Interstitial ordering on the tetragonal lattice of chains, with V₁, V₂, V₃, W₁ and W₂

The infinite tetragonal lattice of chains consists of the integer points (x, y, z), with metric R² = 3x² + 3y² + z². Each site has an occupation n = 0 or 1, and H = Σ V nᵢnⱼ + Σ W nᵢnⱼnₖ, counting each pair once, with couplings labelled by symmetry class. The particles model guest atoms in the parallel tunnels of a framework, ignoring any lower symmetry of the host. W₁ acts on every image of the straight row (0,0,0), (0,0,1), (0,0,2) (1 per site). W₂ acts on every image of the right triangle (0,0,0), (1,0,0), (0,0,1) (8 per site).

class | R² | example | pairs per site
1 | 1 | (0,0,0) to (0,0,1) | 1
2 | 3 | (0,0,0) to (1,0,0) | 2
3 | 4 | (0,0,0) to (1,0,1), Δz = ±1 | 4

Bound the least energy per site E₀ at each filling θ from 0 to 1, for (V₁, V₂, V₃, W₁, W₂) = (4, 2, −1, 1, 1), (12, 3, 5, −1, 1), (10, 9, 9, 4, −3), (4, 2, 1, 1, 1) and (20, 8, 6, 2, −1).

With spatial averages θ = ⟨n⟩, P = ⟨nᵢnⱼ⟩ and T = ⟨nᵢnⱼnₖ⟩, the energy per site is E = V₁P₁ + 2V₂P₂ + 4V₃P₃ + W₁T₁ + 8W₂T₂. An inequality that holds in every state of a small cluster can be averaged over all the cluster's symmetry images. That makes it a linear constraint on these moments in any configuration, periodic or not. Below, a, b, c, … are the values on a cluster's sites, in order, and brackets give the classes of their pairs. Coexisting domains of two structures attain the chord between their points (θ, E). Kanamori's method proves a chord to be E₀ by writing E minus the chord as a sum of nonnegative terms.

For (4, 2, −1, 1, 1), E = 4P₁ + 4P₂ − 4P₃ + T₁ + 8T₂. A search of periodic cells suggests these structures, with moments (θ, P₁, P₂, P₃, T₁, T₂):
I: the empty lattice; (0, 0, 0, 0, 0, 0); E = 0
II: particles only where x + y + z ≡ 0 mod 2 (2-site cell); (1/2, 0, 0, 1/2, 0, 0); E = −2
III: vacancies only where x + y − z ≡ 0 mod 3 (3-site cell); (2/3, 1/3, 1/3, 1/2, 0, 1/6); E = 2
IV: vacancies only where 2x + 2y + z ≡ 0 mod 4 (4-site cell); (3/4, 1/2, 1/2, 1/2, 1/4, 1/4); E = 17/4
V: the full lattice; (1, 1, 1, 1, 1, 1); E = 13

On the right triangle a (0,0,0), b (1,0,0), c (0,0,1) [ac in class 1; bc in 3; abc in T₂], L₁ = ⟨c(1−a)(1−b)⟩ = θ − P₁ − P₃ + T₂ ≥ 0.
Chord I–II is exact, as E + 4θ = 4L₁ + 8P₁ + 4P₂ + T₁ + 4T₂ ≥ 0.
On (0,0,0), (0,0,1) [in class 1], L₂ = ⟨(1−a)(1−b)⟩ = 1 − 2θ + P₁ ≥ 0.
On the rectangle a (0,0,0), b (1,0,0), c (0,0,1), d (1,0,1) [ac, bd in 1; ab, cd in 2; ad, bc in 3], the integer N = a+b+c+d has ⟨N⟩ = 4θ and ⟨N²⟩ = 4θ + 4P₁ + 4P₂ + 4P₃, so (N−2)(N−3) ≥ 0 gives L₃ = 3 − 8θ + 2P₁ + 2P₂ + 2P₃ ≥ 0.
Chord II–III is exact, as E − (24θ − 14) = 8L₁ + 8L₂ + 2L₃ + T₁ ≥ 0.
On (0,0,0), (0,0,1), (0,0,2) [ab, bc in class 1; abc in T₁], L₄ = ⟨b(1−a)(1−c)⟩ = θ − 2P₁ + T₁ ≥ 0.
Chord III–IV is exact, as E − (27θ − 16) = 8L₁ + 10L₂ + 2L₃ + L₄ ≥ 0.
On (0,0,0), (1,0,1) [in class 3], L₅ = ⟨(1−a)(1−b)⟩ = 1 − 2θ + P₃ ≥ 0.
On (0,0,0), (1,0,0) [in class 2], L₆ = ⟨(1−a)(1−b)⟩ = 1 − 2θ + P₂ ≥ 0.
Chord IV–V is exact, as E − (35θ − 22) = 8L₁ + 14L₂ + L₄ + 4L₅ + 4L₆ ≥ 0.

So at chemical potential μ the ground state has θ = 1/2 for −4 < μ < 24, θ = 2/3 for 24 < μ < 27 and θ = 3/4 for 27 < μ < 35. A linear program at fixed θ also bounds E₀, starting from the range that the one-site moment leaves each term alone (Fréchet's inequalities). The table gives its bound at the θ of II, III and IV as larger clusters are admitted, and the worst gap there, relative to the 33/8 by which II beats a random arrangement with the same θ, which has E = 17/8.

θ | 1/2 | 2/3 | 3/4 | gap
each term alone (Fréchet) | −2 | 0 | 13/4 | 48%
plus L on ≤ 3 sites | −2 | 4/3 | 17/4 | 16%
plus L on ≤ 4 sites | −2 | 2 | 17/4 | 0

For (12, 3, 5, −1, 1), E = 12P₁ + 6P₂ + 20P₃ − T₁ + 8T₂. The candidates are:
I: θ = 0, E = 0
VI: particles only where 2x + 2y + z ≡ 0 mod 4 (4-site cell); (1/4, 0, 0, 0, 0, 0); E = 0
VII: particles only where z ≡ 0 mod 2 (2-site cell); (1/2, 0, 1/2, 0, 0, 0); E = 3
VIII: vacancies only at (0,0,0), with periods (0,0,2), (1,1,0), (1,−1,0) (4-site cell); (3/4, 1/2, 1/2, 1/2, 1/2, 1/4); E = 41/2
V: θ = 1, E = 45

On the sites of L₄, ⟨ab(1−c) + bc(1−a)⟩ = 2P₁ − 2T₁, so L₇ = P₁ − T₁ ≥ 0.
Chord I–VI is exact, as E = L₇ + 11P₁ + 6P₂ + 20P₃ + 8T₂ ≥ 0.
On the sites of L₃, N = a+b+c+d has ⟨N⟩ = 4θ and ⟨N²⟩ = 4θ + 4P₁ + 4P₂ + 4P₃, so (N−1)(N−2) ≥ 0 gives L₈ = 1 − 4θ + 2P₁ + 2P₂ + 2P₃ ≥ 0.
Chord VI–VII is exact, as E − (12θ − 3) = L₇ + 3L₈ + 5P₁ + 14P₃ + 8T₂ ≥ 0.
On (0,0,0), (1,0,0), (0,0,1) [ac in 1; ab in 2; abc in T₂], L₉ = ⟨a(1−b)(1−c)⟩ = θ − P₁ − P₂ + T₂ ≥ 0.
Chord VII–VIII is exact, as E − (70θ − 32) = 5L₂ + 7L₃ + 6L₅ + L₇ + 8L₉ ≥ 0.
Chord VIII–V is exact, as E − (98θ − 53) = 19L₂ + 20L₅ + 14L₆ + L₇ + 8L₉ ≥ 0.
So θ = 1/4 for 0 < μ < 12, θ = 1/2 for 12 < μ < 70 and θ = 3/4 for 70 < μ < 98. At θ = 1/2 the linear program's bound, with Fréchet's inequalities always kept, drops from 3 to 5/2 without L₇. No other single L matters there.

For (10, 9, 9, 4, −3), E = 10P₁ + 18P₂ + 36P₃ + 4T₁ − 24T₂. The candidates are:
I: θ = 0, E = 0
VI: θ = 1/4, E = 0
IX: particles only where 3x + 3y + z ≡ 0, 1 mod 6 (6-site cell); (1/3, 1/6, 0, 0, 0, 0); E = 5/3
X: particles only where x + y ≡ 0 mod 2 (2-site cell); (1/2, 1/2, 0, 0, 1/2, 0); E = 7
V: θ = 1, E = 44

On (0,0,0), (1,0,0), (0,0,1) [bc in class 3; abc in T₂], L₁₀ = ⟨bc(1−a)⟩ = P₃ − T₂ ≥ 0.
Chord I–VI is exact, as E = 24L₁₀ + 10P₁ + 18P₂ + 12P₃ + 4T₁ ≥ 0.
Chord VI–IX is exact, as E − (20θ − 5) = 5L₈ + 24L₁₀ + 8P₂ + 2P₃ + 4T₁ ≥ 0.
On the rectangle a (0,0,0), b (1,0,0), c (0,0,1), d (1,0,1), add these lines, whose means follow the arrows:
  −4(a + b + c + d) → −16θ
  4(ac + bd) → 8P₁
  4(ab + cd) → 8P₂
  4(ad + bc) → 8P₃
  −3(abc + abd + acd + bcd) → −12T₂
Over 2⁴ states the least sum is −4, so L₁₁ = 1 − 4θ + 2P₁ + 2P₂ + 2P₃ − 3T₂ ≥ 0.
Chord IX–X is exact, as E − (32θ − 9) = 4L₄ + 7L₈ + 18L₁₀ + 2L₁₁ ≥ 0.
On (0,0,0), (1,0,0), (0,0,1) [ac in 1; ab in 2; bc in 3; abc in T₂], L₁₂ = ⟨(1−a)(1−b)(1−c)⟩ = 1 − 3θ + P₁ + P₂ + P₃ − T₂ ≥ 0.
Chord X–V is exact, as E − (74θ − 30) = 4L₄ + 18L₅ + 6L₁₁ + 6L₁₂ ≥ 0.
So θ = 1/4 for 0 < μ < 20, θ = 1/3 for 20 < μ < 32 and θ = 1/2 for 32 < μ < 74. At θ = 1/2 the linear program's bound drops from 7 to 5 without L₄. No other single L matters there.

For (4, 2, 1, 1, 1), E = 4P₁ + 4P₂ + 4P₃ + T₁ + 8T₂. The candidates are:
I: θ = 0, E = 0
VI: θ = 1/4, E = 0
II: θ = 1/2, E = 2
III: θ = 2/3, E = 6
IV: θ = 3/4, E = 33/4
V: θ = 1, E = 21

Chord I–VI is exact, as E = 4P₁ + 4P₂ + 4P₃ + T₁ + 8T₂ ≥ 0.
Chord VI–II is exact, as E − (8θ − 2) = 2L₈ + T₁ + 8T₂ ≥ 0.
On the sites of L₁₁, add:
  a + b + c + d → 4θ
  −2(ac + bd) → −4P₁
  −2(ab + cd) → −4P₂
  −2(ad + bc) → −4P₃
  3(abc + abd + acd + bcd) → 12T₂
Over 2⁴ states the least sum is 0, so L₁₃ = θ − P₁ − P₂ − P₃ + 3T₂ ≥ 0.
Chord II–III is exact, as E − (24θ − 10) = (10/3)L₃ + (8/3)L₁₃ + T₁ ≥ 0.
Chord III–IV is exact, as E − (27θ − 12) = 2L₂ + (10/3)L₃ + L₄ + (8/3)L₁₃ ≥ 0.
Chord IV–V is exact, as E − (51θ − 30) = 8L₁ + 14L₂ + L₄ + 12L₅ + 4L₆ ≥ 0.
So θ = 1/4 for 0 < μ < 8, θ = 1/2 for 8 < μ < 24, θ = 2/3 for 24 < μ < 27 and θ = 3/4 for 27 < μ < 51.

For (20, 8, 6, 2, −1), E = 20P₁ + 16P₂ + 24P₃ + 2T₁ − 8T₂. The candidates are:
I: θ = 0, E = 0
VI: θ = 1/4, E = 0
VII: θ = 1/2, E = 8
IV: θ = 3/4, E = 57/2
V: θ = 1, E = 54

Chord I–VI is exact, as E = 8L₁₀ + 20P₁ + 16P₂ + 16P₃ + 2T₁ ≥ 0.
Chord VI–VII is exact, as E − (32θ − 8) = 8L₈ + 8L₁₀ + 4P₁ + 2T₁ ≥ 0.
On a (0,0,−1), b (0,0,0), c (1,0,0), d (0,0,1) [ab, bd in 1; bc in 2; abc, bcd in T₂; abd in T₁], L₁₄ = ⟨abcd + b(1−a)(1−c)(1−d)⟩ = θ − 2P₁ − P₂ + T₁ + 2T₂ ≥ 0.
Chord VII–IV is exact, as E − (82θ − 33) = 6L₂ + 3L₃ + 6L₅ + 12L₁₂ + 2L₁₄ ≥ 0.
Chord IV–V is exact, as E − (102θ − 48) = 16L₂ + 2L₄ + 16L₅ + 8L₆ + 8L₁₂ ≥ 0.
So θ = 1/4 for 0 < μ < 32, θ = 1/2 for 32 < μ < 82 and θ = 3/4 for 82 < μ < 102.

The searches whose results were kept took 1 s.